Seven quantum particles joined as a network of 11 bonds: bounds from springs

Seven distinguishable particles of mass 1 move in the one-dimensional continuum at zero total momentum. They are bonded along 12, 15, 16, 23, 34, 35, 36, 37, 45, 56, 57, and H = Σpᵢ²/2mᵢ + Σ_bonds v(r), with ħ = 1. Bound the ground-state energy E for v = ln r and v = r⁴.

Bounds are rounded outwards (lower ones down, upper ones up), and the constants in their formulas in the safe direction. Percentages come from the printed numbers.

If the kinetic energy is at least Σap², with each p conjugate to its bond, then E is at least the sum of the lowest levels e(a) of ap² + v. The naive split divides each particle's 1/2m equally among its bonds. Any springs kr²/2 on the bonds give a split that wastes nothing: if their ground state has ⟨r²⟩ = (1/2)D on a bond, then a = kD²/2 and p = Σₗ⟨rₗ·r⟩pₗ/⟨r²⟩ (optimized Hall–Post). In the tables D, a and e are rounded down in turn, and sums count each bond of a row. For k = 1 the normal modes' z = ω² solve (z − 2)(z⁵ − 20z⁴ + 151z³ − 532z² + 866z − 518) = 0, and are 1.50, 2, 2.38, 3.89, 5.85, 6.38, so Σω = ΣD ≈ 11.10.
bonds | naive a | D | a
12 | 1/6 + 1/4 = 5/12 | 1.12207 | 0.62952
15 | 1/6 + 1/10 = 4/15 | 0.97184 | 0.47223
16 | 1/6 + 1/6 = 1/3 | 1.02771 | 0.52809
23 | 1/4 + 1/10 = 7/20 | 1.08011 | 0.58331
34, 37 | 1/10 + 1/4 = 7/20 | 1.04230 | 0.54319
35 | 1/10 + 1/10 = 1/5 | 0.83087 | 0.34517
36 | 1/10 + 1/6 = 4/15 | 0.95794 | 0.45882
45, 57 | 1/4 + 1/10 = 7/20 | 1.04273 | 0.54364
56 | 1/10 + 1/6 = 4/15 | 0.93753 | 0.43948

For v = ln r, scaling gives e(a) ≥ −0.529838 + (ln a)/2. The best springs obey k ∝ 1/D, solved by iteration (0.06 s) and rounded.
bond | naive e | e at k = 1 | tuned k | D | a | e
12 | −0.9676 | −0.7613 | 0.67 | 1.3388 | 0.6004 | −0.7850
15 | −1.1908 | −0.9050 | 0.83 | 1.0802 | 0.4842 | −0.8925
16 | −1.0792 | −0.8491 | 0.78 | 1.1517 | 0.5173 | −0.8595
23 | −1.0548 | −0.7994 | 0.7 | 1.2723 | 0.5665 | −0.8140
34 (×2) | −1.0548 | −0.8350 | 0.76 | 1.1817 | 0.5306 | −0.8468
35 | −1.3346 | −1.0617 | 1 | 0.8950 | 0.4005 | −0.9874
36 | −1.1908 | −0.9194 | 0.86 | 1.0430 | 0.4677 | −0.9099
45 (×2) | −1.0548 | −0.8346 | 0.76 | 1.1794 | 0.5285 | −0.8487
56 | −1.1908 | −0.9410 | 0.88 | 1.0132 | 0.4516 | −0.9274
Summing over bonds gives E ≥ −12.2278 (naive), −9.5761 (k = 1) and −9.5667 (tuned k). Parabolas α + 4.98 kr²/2 that touch v lie above it, so envelope theory gives Σα + (1/2)Σω ≤ −13.0456 + 4.9278 × √4.98, and E ≤ −2.0487. A Gaussian with variances sD has ⟨H⟩ ≤ 1.2320/s + 5.5 ln s − 6.3071, so E ≤ −9.0357 at s = 0.224. Write it as exp(−ρ²/4s). Any function of this hyperradius ρ sees at most −0.82134∇² + 11 ln ρ − 15.194 in 6 dimensions, the operator that reproduces those terms, so E ≤ −9.1768.
Thus −9.5667 ≤ E ≤ −9.1768. Relative to ⟨T⟩ = 5.5, the three splits fall short by 55%, 7.3% and 7.1%, and the envelope misses by 130%. Tuning the springs closes 2% of the gap left at k = 1.

For v = r⁴, scaling gives e(a) ≥ 1.06036 a^(2/3). The best springs obey k ∝ D, solved by iteration (0.06 s) and rounded.
bond | naive e | e at k = 1 | tuned k | D | a | e
12 | 0.5915 | 0.77886 | 1 | 1.13513 | 0.64426 | 0.79097
15 | 0.4393 | 0.64301 | 0.9 | 1.01727 | 0.46567 | 0.63704
16 | 0.5097 | 0.69277 | 0.94 | 1.06755 | 0.53564 | 0.69936
23 | 0.5266 | 0.74026 | 0.97 | 1.10296 | 0.59001 | 0.74592
34 (×2) | 0.5266 | 0.70591 | 0.95 | 1.07767 | 0.55165 | 0.71322
35 | 0.3626 | 0.52176 | 0.78 | 0.88653 | 0.30651 | 0.48204
36 | 0.4393 | 0.63078 | 0.89 | 1.01136 | 0.45516 | 0.62742
45 (×2) | 0.5266 | 0.70630 | 0.95 | 1.07938 | 0.55340 | 0.71473
56 | 0.4393 | 0.61293 | 0.88 | 0.99348 | 0.43428 | 0.60808
Summing over bonds gives E ≥ 5.4147 (naive), 7.44479 (k = 1) and 7.44673 (tuned k). Parabolas α + 1.73 kr²/2 that touch v lie below it, so envelope theory gives Σα + (1/2)Σω ≥ −1.7620 + 5.3441 × √1.73, and E ≥ 5.2670. A Gaussian with variances sD has ⟨H⟩ ≤ 1.3361/s + 36.385 s², so E ≤ 7.5969 at s = 0.264. Functions of its hyperradius see at most −0.89074∇² + 0.75803 ρ⁴ in 6 dimensions, so E ≤ 7.5363.
Thus 7.44673 ≤ E ≤ 7.5363. Relative to the best upper bound, the three splits fall short by 28%, 1.2% and 1.2%, and the envelope misses by 30%. Tuning the springs closes 2% of the gap left at k = 1.